11 particles with the Riesz repulsion 1/r⁶ in a periodic 2D cell

11 identical classical particles lie in a periodic cell of area 11, which is a √3 : 2 rectangle. They and their images interact by v(r) = 1/r⁶. Enclose e₀, the least value of the energy per particle e.

Bounds, including those on the frustration, are rounded outwards (lower ones down, upper ones up). Gaps come from the printed bounds.

The edges are 3.086, 3.564, and the wave exp(2πik·x) with indices (n₁ n₂) has k² = q/38.105, where q = 4n₁² + 3n₂². Take Ewald's split v = s + w with s = ∫ exp(−τr²) τ² dτ/Γ(3) over τ > π, and let a hat denote the Fourier transform. Then e = b + ½ Σ s(r) + ½ Σ m ŵ(k). The first sum is over a particle's partners and images, averaged over particles, and the second over k ≠ 0, with m = |Σ exp(2πik·x)|²/121. The constant is b = [ŵ(0) − w(0)]/2 = 1.2919. Both sums are nonnegative, so e₀ ≥ 1.291.

A Bravais lattice fits if its reciprocal basis has integer indices with determinant ±11. The best found are:
basis | q | first three r (partners) | ½ Σ s | ½ Σ m ŵ | e, at most
(3 1) (2 −3) | 39, 43 | 1.012 (2), 1.062 (2), 1.168 (2) | 0.6474 | 0.2108 | 2.151
(1 3) (3 −2) | 31, 48 | 0.902 (2), 1.122 (2), 1.326 (2) | 1.1234 | 0.2895 | 2.705
(2 −1) (1 5) | 19, 79 | 0.706 (2), 1.412 (2), 1.44 (2) | 6.40 | 0.82 | 8.52
(1 2) (4 −3) | 16, 91 | 0.648 (2), 1.296 (2), 1.545 (2) | 11.54 | 1.12 | 14.0
None of 304 numerical descents beats the first.

Following Delsarte and Yudin, move a function g(x) = Σ g_k cos(2πk·x)/11 from the first sum to the second. Both stay nonnegative if g lies below s summed over images and g_k ≥ −ŵ(k), and the bound rises by [g₀ − g(0)]/2. Linear programs find g, and Taylor bounds on boxes prove the inequality. Gaps are relative to the 0.859 between b and the upper bound. Unused waves have g_k = 0, so their ½ Σ m ŵ is dropped, which is listed for the best trial on the same scale. The relaxed (dual) optimum can give an unused wave an impossible m ≤ −0.002, and the first with k² < 5.5 is named.
q up to | waves | lower bound | gap | dropped | violated | seconds
12 | 10 | 1.515 | 74% | 25% | m(1 2) = −0.38 | 0.2
19 | 20 | 1.812 | 39% | 25% | m(0 3) = −0.10 | 0.3
39 | 36 | 1.947 | 24% | 12% | m(2 4) = −0.0045 | 0.3
84 | 78 | 2.114 | 4.3% | under 0.1% | m(2 5) = −0.090 | 0.3
127 | 118 | 2.135 | 1.9% | under 0.1% | m(6 3) = −0.022 | 0.7
192 | 172 | 2.135 | 1.9% | under 0.1% | m(7 0) = −0.10 | 0.3
So 2.135 ≤ e₀ ≤ 2.151.

Some waves of the best certificate, with m averaged over those related by symmetry (uncertified; 0 means zero within the solvers' tolerance):
indices | number | q | k | ŵ | ŵ + g_k | m, relaxed | m, trial
(0 1) | 2 | 3 | 0.281 | 5.06 | 8.17 | 0 | 0
(1 0) | 2 | 4 | 0.324 | 4.44 | 7.22 | 0 | 0
(1 1) | 4 | 7 | 0.429 | 3.07 | 4.94 | 0 | 0
(0 2) | 2 | 12 | 0.561 | 1.73 | 2.62 | 0 | 0
(1 2) | 4 | 16 | 0.648 | 1.11 | 1.46 | 0 | 0
(2 0) | 2 | 16 | 0.648 | 1.11 | 1.75 | 0 | 0
(2 1) | 4 | 19 | 0.706 | 0.808 | 0.993 | 0 | 0
(0 3) | 2 | 27 | 0.842 | 0.353 | 0.0097 | 0 | 0
(2 2) | 4 | 28 | 0.857 | 0.319 | 0.0943 | 0 | 0
(1 3) | 4 | 31 | 0.902 | 0.236 | 0 | 0.056 | 0
(3 0) | 2 | 36 | 0.972 | 0.144 | 0 | 0.081 | 0
(3 1) | 4 | 39 | 1.012 | 0.107 | 0 | 0.27 | 0.50
(2 3) | 4 | 43 | 1.062 | 0.0727 | 0 | 0.33 | 0.50
(0 4) | 2 | 48 | 1.122 | 0.0450 | 0 | 0.43 | 0
(3 2) | 4 | 48 | 1.122 | 0.0450 | 0 | 0.38 | 0
(1 4) | 4 | 52 | 1.168 | 0.0307 | 0 | 0.20 | 0.50
(3 3) | 4 | 63 | 1.286 | 0.0109 | 0.0019 | 0 | 0
(2 4) | 4 | 64 | 1.296 | 0.00995 | 0 | 0.016 | 0
(4 0) | 2 | 64 | 1.296 | 0.00995 | 0 | 0.030 | 0
Over all waves, and from unrounded values, the trial's ½ Σ (ŵ + g_k) m is under 1% of the gap, and its pairs' s − g is the rest.

The infinite triangular crystal has e = 2.0706. This cell provably frustrates it, by between 0.064 and 0.081 per particle.